Weighted clusters for the spin-1/2 Heisenberg model on the pendant-spin sodalite net, J = (1, 1)

Spins 1/2 sit on the infinite sodalite net with one extra site hanging from every site. Its 3D cell has twelve sites (A1 to A6, B1 to B6), and A4(0,0,−1) is A4 shifted by (0,0,−1) cells. Each cell's 18 bonds form two symmetry classes:
class 1, J₁ = 1: A1–A2, A1–A3, A1–A4(0,0,−1), A1–A6(0,1,0), A2–A3(−1,0,0), A2–A4, A2–A5(0,1,0), A3–A5(0,0,−1), A3–A6, A4–A5, A4–A6(−1,0,0), A5–A6 (making a connected net)
class 2, J₂ = 1: A1–B1, A2–B2, A3–B4, A4–B3, A5–B5, A6–B6 (to the pendant sites, making dimers)
H = Σ J Sᵢ·Sⱼ counts each bond once, with ħ = 1. Bound the ground-state energy per site, e.

Bounds are rounded outwards (lower ones down, upper ones up). Unless stated otherwise, gaps and percentages come from the printed numbers.

Let c₁, c₂ be the means of ⟨S·S⟩ over each class. Then e = c₁ + 0.5 c₂. Adding angular momenta shows 2c₁ + c₂ ≥ −5/4 on a three-arm star (A1, A2, A3, B1). Multiplying by 0.5 gives e ≥ −0.6250.

Any state bounds e from above. These repeat a unit along the given cell vectors, perhaps with commuting or disjoint gates on top, so that interval arithmetic can evaluate them on the infinite lattice.
optimized unit | repeated by | e ≤
24 unentangled spins | (1,1,0) (1,0,1) (0,1,1) | −0.375 + 10⁻⁶
24 spins with 36 commuting gates exp(−iθSᶻSᶻ), one a bond, in local axes | (1,1,0) (1,0,1) (0,1,1) | −0.4837
one 16-site and one 8-site cluster | (1,1,0) (1,0,1) (0,1,1) | −0.4695
one 16-site and one 8-site cluster joined by three 4-site gates | (1,1,0) (1,0,1) (0,1,1) | −0.4919

For Anderson's cluster bound, spread one cell's total couplings, 12 for c₁ and 6 for c₂, over the matching terms in a cluster, to make an operator W. Averaged over its symmetry copies, ⟨W⟩ = 12e in the ground state, so e ≥ λ/12 for its lowest eigenvalue λ. The weights can be tuned, and other terms added with weights that cancel over equivalent places, since neither changes that average. These are six of 44 clusters tried with tuned weights, each the best trade-off of bound and simplicity in its size range, except III, picked as a weaker contrast:
I, A1 with four of its five neighbours: A1, A2, A3, A4(0,0,−1), B1
II, a class-1 bond with six of its eight neighbours: A1, A2, A5(0,1,0), A6(0,1,0), B1, B2, A3, A4(0,0,−1)
III, a class-1 square with four of its twelve neighbours: A1, A2, A5(0,1,0), A6(0,1,0), B1, B2, B5(0,1,0), B6(0,1,0)
IV, a class-1 square with seven of its twelve neighbours: A1, A2, A5(0,1,0), A6(0,1,0), B2, B1, B5(0,1,0), A3, A4(0,1,0), A4(0,0,−1), A3(0,1,1)
V, a class-1 square with eight of its twelve neighbours: A1, A2, A5(0,1,0), A6(0,1,0), B2, B6(0,1,0), B1, B5(0,1,0), A3, A4(0,1,0), A4(0,0,−1), A3(0,1,1)
VI, a class-1 square with its twelve neighbours: A1, A2, A5(0,1,0), A6(0,1,0), B1, B2, B5(0,1,0), B6(0,1,0), A3, A4, A3(−1,0,0), A3(0,1,0), A4(0,1,0), A4(0,0,−1), A3(0,1,1), A4(1,1,0)

The table has certified lower bounds on e, with the number of free weights in brackets. The gap is from a row's best bound to the best trial state's energy, relative to that energy's magnitude, 0.4919.
cluster | sites | bonds by class | equal weights | tuned weights | added pair terms | added four-site terms | gap | seconds
I | 5 | 3+1 | −0.5716 | −0.5716 (1) | −0.5716 (2) | −0.5716 (3) | 16% | <0.1
II | 8 | 6+2 | −0.6095 | −0.5435 (5) | −0.5401 (13) | −0.5401 (62) | 9.8% | 0.3
III | 8 | 4+4 | −0.6026 | none free | none free | none free | 23% | <0.1
IV | 11 | 8+3 | −0.5548 | −0.5381 (3) | −0.5228 (10) | −0.5223 (83) | 6.2% | 12
V | 12 | 8+4 | −0.5560 | −0.5339 (2) | −0.5221 (8) | −0.5217 (43) | 6.1% | 2
VI | 16 | 12+4 | −0.5451 | −0.5288 (1) | −0.5217 (3) | not run | 6.1% | 8
On V, tuned weights close 34% of the gap from −0.5560, added pair terms 18% and added four-site terms 0.62%. The 5 sites of I beat the 8 of III by 0.031.

Number the sites of VI from 1 to 16. Each row's terms share its weight evenly.
for | terms | equal weight | mean in a ground state of that W | tuned weight
c₁ | 1–2, 1–4, 2–3, 3–4 | 4 | −0.204 | 6.7
c₁ | 1–9, 1–14, 2–10, 2–11, 3–13, 3–15, 4–12, 4–16 | 8 | −0.350 | 5.3
c₂ | 1–5, 2–6, 3–7, 4–8 | 6 | −0.487 | 6
Equal weights let c₁ be −0.350 on 1–9 but −0.204 on the equivalent 1–2. Tuning gives these two terms the weights 0.66 and 1.7, and both means become −0.286 in a mixture of the tuned W's lowest states. For total Sᶻ = 0, 1, 2, 3, 4, W's lowest levels are −6.3446, −6.3026, −6.2146, −6.0694, −5.8403, and no other sector goes below the least of them. With these rounded weights, interval Cholesky factorization proves W ≥ −6.3447, so e ≥ −0.5288.

That optimum still tells apart operators that the lattice makes equivalent. Added terms equalize the sets (a) and (b) in turn.
set | added terms | mean just before its turn | weight
(a) | S·S on 1–3, 2–4 | 0.173 | −0.85
(a) | S·S on 9–14, 10–11, 12–16, 13–15 | 0.250 | 0.85
(b) | S·S on 1–6, 1–8, 2–5, 2–7, 3–6, 3–8, 4–5, 4–7 | 0.216 | −1.92
(b) | S·S on 5–9, 5–14, 6–10, 6–11, 7–13, 7–15, 8–12, 8–16 | 0.222 | 1.92
The three earlier weights are now 5.69, 6.31, 6. With this rounding, W ≥ −6.2625, so e ≥ −0.5219, a gain of 0.0069. With unrounded weights, the two steps bring 92% and 8% of the gain. The table's −0.5217 comes from a separate certificate, with the weights tuned to seven decimals.

The best lower bound is the table's entry for V with added four-site terms, whose certificate isn't printed. So −0.5217 ≤ e ≤ −0.4919, which is 0.1169 to 0.1467 below the unentangled state's −0.375. Quantum Monte Carlo on 768 sites at temperature 1/40 gives an uncertified −0.4964 ± 0.0001, 85% of the way from the lower bound to the upper.
uncertified mean | optimum of cluster V | best trial state | difference × coefficient in e
c₁ | −0.2815 | −0.2639 | 0.0176
c₂ | −0.4803 | −0.4561 | 0.0121
The last column adds up to 0.0297, which differs from cluster V's gap of 0.0298 owing to rounding.

Retuning cluster V, without added terms, at other values of J₂ gives these bounds, beside its uncertified means:
J₂ | e ≥ | c₁ | c₂
0.25 | −0.3942 | −0.36 | −0.26
0.5 | −0.4317 | −0.35 | −0.34
0.75 | −0.4784 | −0.32 | −0.41
1.25 | −0.5974 | −0.26 | −0.54
1.5 | −0.6680 | −0.23 | −0.59
2 | −0.8247 | −0.17 | −0.66
Used as a trial state at another J₂, the original ground state has energy e + (0.5 c₂)(J₂ − 1), which can't be below that row's bound. Since e ≤ −0.4919, J₂ = 2 gives c₂ ≥ (−0.8247 + 0.4919)/0.5 ≥ −0.666 and J₂ = 0.25 gives c₂ ≤ (−0.3942 + 0.4919)/(−0.375) ≤ −0.260.